SU(2) electrons at fillings 1/3, 4/5 and 4/3 of the n = 1 Landau level, with softened Coulomb repulsion

Electrons with two degenerate flavours on the infinite plane are confined to the n = 1 Landau level, with ν particles per flux quantum. Lengths are in magnetic lengths ℓ, and energies in e²/ℓ. The Coulomb law is softened over a length 0.8. The pair potential is v(r) = 1/√(r² + 0.64), with transform v̂(k) = 2π exp(−0.8k)/k. The level's form factor is F = 1 − (1/2)x, with x = k². We bound ε, the least interaction energy per particle less the uniform mean field, over all flavour states, in this projected model.

Bounds are rounded outwards: lower ones and their terms down, and upper ones (the trial states' energies) up. Gaps and percentages come from the printed numbers.

The guiding centres Rⱼ have a structure factor s = ⟨|Σⱼ exp(ik·Rⱼ)|²⟩/N ≥ 0, averaged over angles and without the mean density's peak. Write x = k² and [f] = ∫s f exp(−x/2) dx. A particle has on average aₘ = 2ν − 2(−1)ᵐ + [Lₘ] ≥ 0 partners of relative angular momentum m, with Laguerre's Lₘ(x). Swapping a pair's flavours gives −(−1)ᵐ, so the SU(2) generators' structure factor, also nonnegative, has moments [Lₘ]′ = 3 − (3/2)aₘ for even m and −3 + (1/2)aₘ for odd m. Pairs of holes can't be negative in number either, so aₘ ≥ 12 − 12/ν for odd m and 4 − 4/ν for even m. With U = (1 − (1/2)x)² v̂/(4π), ε = ε₀ + [U]/2, where ε₀ = −½∫U exp(−x/2) dx = −0.26470, rounded down. Since s ≥ 0, any W ≤ U has [W] ≤ [U], and any Y ≥ 0 has [Y] ≥ 0. A certificate is a W whose moment the constraints bound from below. Interval arithmetic proves each inequality for all x > 0.

ν = 1/3.
W = 0.013095L₀ + 0.01194L₂ + 0.00421L₃ = 0.029245 − 0.03651x + 0.02457x²/2 − 0.00421x³/6 ≤ U
Y = 0.00001L₀ ≥ 0

x | 0.5 | 1 | 2.1 | 4 | 8.6 | 15
U | 0.2259 | 0.0562 | 0.0003 | 0.0505 | 0.1778 | 0.2461
W | 0.0140 | 0.0043 | 0.0003 | 0.0349 | 0.1776 | −0.1224
Y | 0.00001 | 0.00001 | 0.00001 | 0.00001 | 0.00001 | 0.00001

So [W] − [Y]′ = 0.04162 − 0.05849ν + 0.01311a₀ + 0.01194a₂ + 0.00421a₃, and ε ≥ −0.26470 + 0.01106 = −0.25364.

ν = 4/5.
W = 0.003383L₀ − 0.0000005L₁ + 0.0034845L₂ − 0.0000005L₃ − 0.000003L₄ + 0.0001345L₅ = 0.006998 − 0.0076275x + 0.00481x²/2 − 0.0013325x³/6 + 0.0006695x⁴/24 − 0.0001345x⁵/120 ≤ U
Y = 0.000002L₀ − 0.000001L₁ + 0.000001L₂ − 0.000001L₃ + 0.000002L₄ − 0.000001L₅ = 0.000002 − 0.000001x + 0.000003x³/6 − 0.000003x⁴/24 + 0.000001x⁵/120 ≥ 0

x | 0.5 | 1 | 2 | 4 | 7.2 | 10 | 15.2
U | 0.2259 | 0.0562 | 0 | 0.0505 | 0.1472 | 0.2016 | 0.2469
W | 0.0038 | 0.0016 | −3×10⁻⁶ | 0.0067 | 0.0471 | 0.1160 | 0.2465
Y | 2×10⁻⁶ | 1×10⁻⁶ | 2×10⁻⁶ | 7×10⁻⁶ | 7×10⁻⁶ | 0.0001 | 0.0018

So [W] − [Y]′ = 0.013438 − 0.013996ν + 0.003386a₀ + 0.003486a₂ + 0.000135a₅, and ε ≥ −0.26470 + 0.00112 = −0.26358.

ν = 4/3.
W = 0.009L₀ + 0.0085L₂ + 0.0019L₃ = 0.0194 − 0.0227x + 0.0142x²/2 − 0.0019x³/6 ≤ U

x | 0.5 | 1 | 2 | 4 | 7 | 12.6
U | 0.2259 | 0.0562 | 0 | 0.0505 | 0.1423 | 0.2312
W | 0.0098 | 0.0035 | −0.0001 | 0.0219 | 0.0998 | 0.2271

So [W] ≥ 0.00266 + 0.009(a₀ − 1) + 0.0085(a₂ − 1) + 0.0019(a₃ − 3), and ε ≥ −0.26470 + 0.00133 = −0.26337.

Upper bounds come from Hartree–Fock states with full flavours and one partly filled. Uniform occupation f of a flavour gives its particles fε₀.

State | ν = 1/3 | ν = 4/5 | ν = 4/3
uniform occupation | −0.0882 | −0.2117 | −0.2205
stripes | −0.2169 (period 5.2) | −0.2472 (period 5.6) | −0.2527 (period 5.2)
triangular Wigner crystal | −0.2284 | −0.2543 (of holes) | −0.2556
triangular crystal of 2-particle bubbles | −0.2250 | −0.2451 (of holes) | −0.2547
triangular crystal of 3-particle bubbles | −0.2032 | – | −0.2493

Optimized lower bounds follow, first from the pair constraints up to a given m, and last with one group of them left out.

Constraints | ν = 1/3 | ν = 4/5 | ν = 4/3 | Time
s ≥ 0 alone | −0.2647 | −0.2647 | −0.2647 | –
m ≤ 1 | −0.2647 | −0.2647 | −0.2647 | 0.04 s
m ≤ 3 | −0.2536 | −0.2640 | −0.2634 | 0.07 s
m ≤ 5 | −0.2531 | −0.2636 | −0.2634 | 0.08 s
m ≤ 7 | −0.2530 | −0.2636 | −0.2634 | 0.1 s
m ≤ 11 | −0.2528 | −0.2636 | −0.2634 | 0.1 s
m ≤ 15 | −0.2528 | −0.2635 | −0.2633 | 0.2 s
m ≤ 19 | −0.2528 | −0.2635 | −0.2633 | 0.3 s
m ≤ 19 without aₘ ≥ 0 | −0.2647 | −0.2647 | −0.2633 | –
m ≤ 19 without the flavour channel | −0.2528 | −0.2636 | −0.2633 | –
m ≤ 19 without hole pairs | – | – | −0.2647 | –

With gaps relative to the best trial energy:
At ν = 1/3, −0.2528 ≤ ε ≤ −0.2284 (11%); at maximal polarization, the pair constraints of the one partly filled flavour give ε ≥ −0.2525.
At ν = 4/5, −0.2635 ≤ ε ≤ −0.2543 (3.6%); at maximal polarization, the pair constraints of the one partly filled flavour give ε ≥ −0.2583.
At ν = 4/3, −0.2633 ≤ ε ≤ −0.2556 (3.0%); at maximal polarization, the pair constraints of the one partly filled flavour give ε ≥ −0.2617.

The first amplitudes at the relaxations' optima are uncertified, and 0 means under 0.0005.

m | 0 | 1 | 2 | 3 | 4 | 5 | 6 | 7
pseudopotential Vₘ | 0.456 | 0.372 | 0.335 | 0.287 | 0.251 | 0.225 | 0.205 | 0.190
ν = 1/3: aₘ with pair constraints | 0 | 0.26 | 0 | 0 | 0 | 2.27 | 4.15 | 0
in the best trial state | 0 | 0.28 | 0 | 1.40 | 0 | 2.08 | 0 | 1.52
ν = 4/5: aₘ with pair constraints | 0 | 3.07 | 0 | 1.03 | 3.93 | 0.41 | 0.08 | 4.74
in the best trial state | 0 | 3.00 | 0 | 3.04 | 0 | 3.18 | 0 | 3.35
ν = 4/3: aₘ with pair constraints | 1.00 | 4.20 | 1.00 | 3.00 | 2.67 | 4.12 | 1.00 | 3.66